A wire network of nine cells at flux 1/12 per square

1 2 3 4 ·
5 6 6 7 ·
8 9 9 9 9

Equal digits mark the unit squares of one cell, and thin wires follow the cells' outlines. With f = 1/12 flux quanta per square, bound the lowest eigenvalue λ of (−i d/ds − a)², where a is the vector potential along a wire and junctions are Kirchhoff. In a superconductor, λ sets the Little–Parks shift of Tc.

Bounds are rounded outwards (lower ones down, upper ones up). Percentages come from the printed bounds.

From the picture's lower left corner, the junctions are at A(1, 3), B(2, 3), C(3, 3), D(0, 2), E(1, 2), F(2, 2), G(3, 2), H(4, 2), I(0, 1), J(1, 1), K(3, 1), L(4, 1), M(1, 0). A ring of length P whose flux is δ from an integer costs at least (2πδ/P)². Share out each wire's kinetic energy among rings:

cells enclosed | wires | P | flux | level | share | share×level ≥
1 | AD AE DE | 4 | 1/12 | π²/576 | 1/10 | 0.0017
4 | CG CH GH | 4 | 1/12 | π²/576 | 1/5 | 0.0034
1, 2 | AB AD BF DE EF | 6 | 1/6 | π²/324 | 3/10 | 0.0091
3, 4 | BC BF CH FG GH | 6 | 1/6 | π²/324 | 1/5 | 0.0060
4, 7 | CG CH GK HL KL | 6 | 1/6 | π²/324 | 1/10 | 0.0030
6, 9 | EF EJ FG GK JM KL LM | 12 | 1/2 | π²/144 | 1/5 | 0.0137
1, 5, 8 | AD AE DI EJ IM JM | 8 | 1/4 | π²/256 | 2/5 | 0.0154
2, 6, 9 | AB AE BF EJ FG GK JM KL LM | 14 | 7/12 | 25π²/7056 | 1/10 | 0.0034
6, 7, 9 | EF EJ FG GH HL JM LM | 12 | 7/12 | 25π²/5184 | 1/10 | 0.0047
6, 8, 9 | EF EJ FG GK IJ IM KL LM | 14 | 7/12 | 25π²/7056 | 1/10 | 0.0034
7, 8, 9 | GH GK HL IJ IM JK LM | 14 | 1/2 | π²/196 | 3/10 | 0.0151
1, 2, 3, 4 | AB AD BC CH DE EF FG GH | 10 | 1/3 | π²/225 | 1/10 | 0.0043
3, 4, 6, 7 | BC BF CH EF EJ HL JK KL | 10 | 5/12 | π²/144 | 1/10 | 0.0068
1, 2, 3, 5, 6 | AB AD BC CG DI GK IJ JK | 10 | 1/2 | π²/100 | 1/10 | 0.0098
2, 3, 5, 6, 7 | AB AE BC CG DE DI GH HL IJ JK KL | 12 | 1/2 | π²/144 | 1/10 | 0.0068
2, 3, 5, 6, 8 | AB AE BC CG DE DI GK IM JK JM | 12 | 1/2 | π²/144 | 1/10 | 0.0068
2, 4, 5, 6, 7 | AB AE BF CG CH DE DI FG HL IJ JK KL | 14 | 1/2 | π²/196 | 1/5 | 0.0100
3, 4, 5, 6, 7 | BC BF CH DE DI EF HL IJ JK KL | 12 | 1/2 | π²/144 | 1/10 | 0.0068

No wire's shares may exceed 1 in all, and each wire collects share×level from every ring through it. The phase θ is for later.

wire | cells beside it | ℓ | θ = 2πf∫x dy | share used | cost per probability
AB | 2 | 1 | 0 | 1 | 0.0091 + 0.0034 + 0.0043 + 0.0098 + 0.0068 + 0.0068 + 0.0100 = 0.0502
AD | 1 | 2 | 0 | 1 | 0.0017 + 0.0091 + 0.0154 + 0.0043 + 0.0098 = 0.0403
AE | 1, 2 | 1 | −π/6 | 1 | 0.0017 + 0.0154 + 0.0034 + 0.0068 + 0.0068 + 0.0100 = 0.0441
BC | 3 | 1 | 0 | 4/5 | 0.0060 + 0.0043 + 0.0068 + 0.0098 + 0.0068 + 0.0068 + 0.0068 = 0.0473
BF | 2, 3 | 1 | −π/3 | 1 | 0.0091 + 0.0060 + 0.0034 + 0.0068 + 0.0100 + 0.0068 = 0.0421
CG | 3, 4 | 1 | −π/2 | 4/5 | 0.0034 + 0.0030 + 0.0098 + 0.0068 + 0.0068 + 0.0100 = 0.0398
CH | 4 | 2 | −2π/3 | 1 | 0.0034 + 0.0060 + 0.0030 + 0.0043 + 0.0068 + 0.0100 + 0.0068 = 0.0403
DE | 1, 5 | 1 | 0 | 1 | 0.0017 + 0.0091 + 0.0043 + 0.0068 + 0.0068 + 0.0100 + 0.0068 = 0.0455
DI | 5 | 1 | 0 | 1 | 0.0154 + 0.0098 + 0.0068 + 0.0068 + 0.0100 + 0.0068 = 0.0556
EF | 2, 6 | 1 | 0 | 1 | 0.0091 + 0.0137 + 0.0047 + 0.0034 + 0.0043 + 0.0068 + 0.0068 = 0.0488
EJ | 5, 6 | 1 | −π/6 | 1 | 0.0137 + 0.0154 + 0.0034 + 0.0047 + 0.0034 + 0.0068 = 0.0474
FG | 3, 6 | 1 | 0 | 1 | 0.0060 + 0.0137 + 0.0034 + 0.0047 + 0.0034 + 0.0043 + 0.0100 = 0.0455
GH | 4, 7 | 1 | 0 | 1 | 0.0034 + 0.0060 + 0.0047 + 0.0151 + 0.0043 + 0.0068 = 0.0403
GK | 6, 7 | 1 | −π/2 | 1 | 0.0030 + 0.0137 + 0.0034 + 0.0034 + 0.0151 + 0.0098 + 0.0068 = 0.0552
HL | 7 | 1 | −2π/3 | 1 | 0.0030 + 0.0047 + 0.0151 + 0.0068 + 0.0068 + 0.0100 + 0.0068 = 0.0532
IJ | 5, 8 | 1 | 0 | 9/10 | 0.0034 + 0.0151 + 0.0098 + 0.0068 + 0.0100 + 0.0068 = 0.0519
IM | 8 | 2 | 0 | 9/10 | 0.0154 + 0.0034 + 0.0151 + 0.0068 = 0.0407
JK | 6, 9 | 2 | 0 | 1 | 0.0151 + 0.0068 + 0.0098 + 0.0068 + 0.0068 + 0.0100 + 0.0068 = 0.0621
JM | 8, 9 | 1 | −π/6 | 9/10 | 0.0137 + 0.0154 + 0.0034 + 0.0047 + 0.0068 = 0.0440
KL | 7, 9 | 1 | 0 | 1 | 0.0030 + 0.0137 + 0.0034 + 0.0034 + 0.0068 + 0.0068 + 0.0100 + 0.0068 = 0.0539
LM | 9 | 6 | −5π/6 | 4/5 | 0.0137 + 0.0034 + 0.0047 + 0.0034 + 0.0151 = 0.0403

The cheapest wire bounds the whole, so λ ≥ 0.0398, set by CG. From above, London's trial state has constant modulus. If its phase winds (0, 0, 0, 0, 0, 0, 0, 0, 1) times around the cells, its loop currents 2πj obey Kirchhoff's equations, with lengths as resistances and winding − flux as the source:

4j₁ − j₂ − j₅ = −1/12
−j₁ + 4j₂ − j₃ − j₆ = −1/12
−j₂ + 4j₃ − j₄ − j₆ = −1/12
−j₃ + 4j₄ − j₇ = −1/12
−j₁ + 4j₅ − j₆ − j₈ = −1/12
−j₂ − j₃ − j₅ + 6j₆ − j₇ − 2j₉ = −1/6
−j₄ − j₆ + 4j₇ − j₉ = −1/12
−j₅ + 4j₈ − j₉ = −1/12
−2j₆ − j₇ − j₈ + 10j₉ = 1 − 1/3

Thus j ≈ (−0.0469948, −0.0568845, −0.0558563, −0.0418539, −0.0477616, −0.0413535, −0.0282260, −0.0193645, 0.0536369), and Σj×(right side) ≈ 0.067395. Times 4π², over the total length 30, this gives λ ≤ 0.08869. The windings (0, 0, 0, 0, 0, 0, 0, 0, 0) give the next-lowest value, 0.1072.

Solving on each wire gives an exact count. The levels below k² number Σ⌊kℓ/π⌋ plus the negative pivots of the Hermitian matrix with diagonal Σ cot kℓ and off-diagonals −Σexp(iθ)/sin kℓ.

Here every kℓ is below π, so only the pivots count.

k | pivots, A to M | count
0.2819 | 8.49, 8.84, 7.02, 7.99, 9.49, 6.53, 9.01, 5.53, 6.15, 6.45, 5.74, 0.708, 0.0021 | 0
0.282 | 8.48, 8.83, 7.02, 7.99, 9.49, 6.53, 9.01, 5.53, 6.15, 6.45, 5.73, 0.705, −0.0039 | 1

The count gives 0.079467 ≤ λ ≤ 0.079524. The rings reach 50% of that upper bound, and London's exceeds it by 12%.

The three methods at this and other fields:

flux f | rings' bound, best shares | λ | London's bound | windings
1/12 | 0.0430 | 0.079467 to 0.079524 | 0.0887 | (0, 0, 0, 0, 0, 0, 0, 0, 1)
1/6 | 0.0487 | 0.114 to 0.115 | 0.178 | (0, 0, 0, 0, 0, 1, 0, 0, 1)
1/4 | 0.0612 | 0.125 to 0.126 | 0.263 | (0, 0, 0, 0, 0, 1, 0, 0, 1)
1/3 | 0.0409 | 0.151 to 0.152 | 0.428 | (1, 0, 0, 1, 0, 1, 0, 0, 1)
5/12 | 0.0606 | 0.151 to 0.152 | 0.445 | (0, 1, 0, 1, 1, 1, 0, 0, 2)
1/2 | 0.0685 | 0.145 to 0.146 | 0.416 | (0, 1, 0, 1, 1, 1, 0, 0, 2)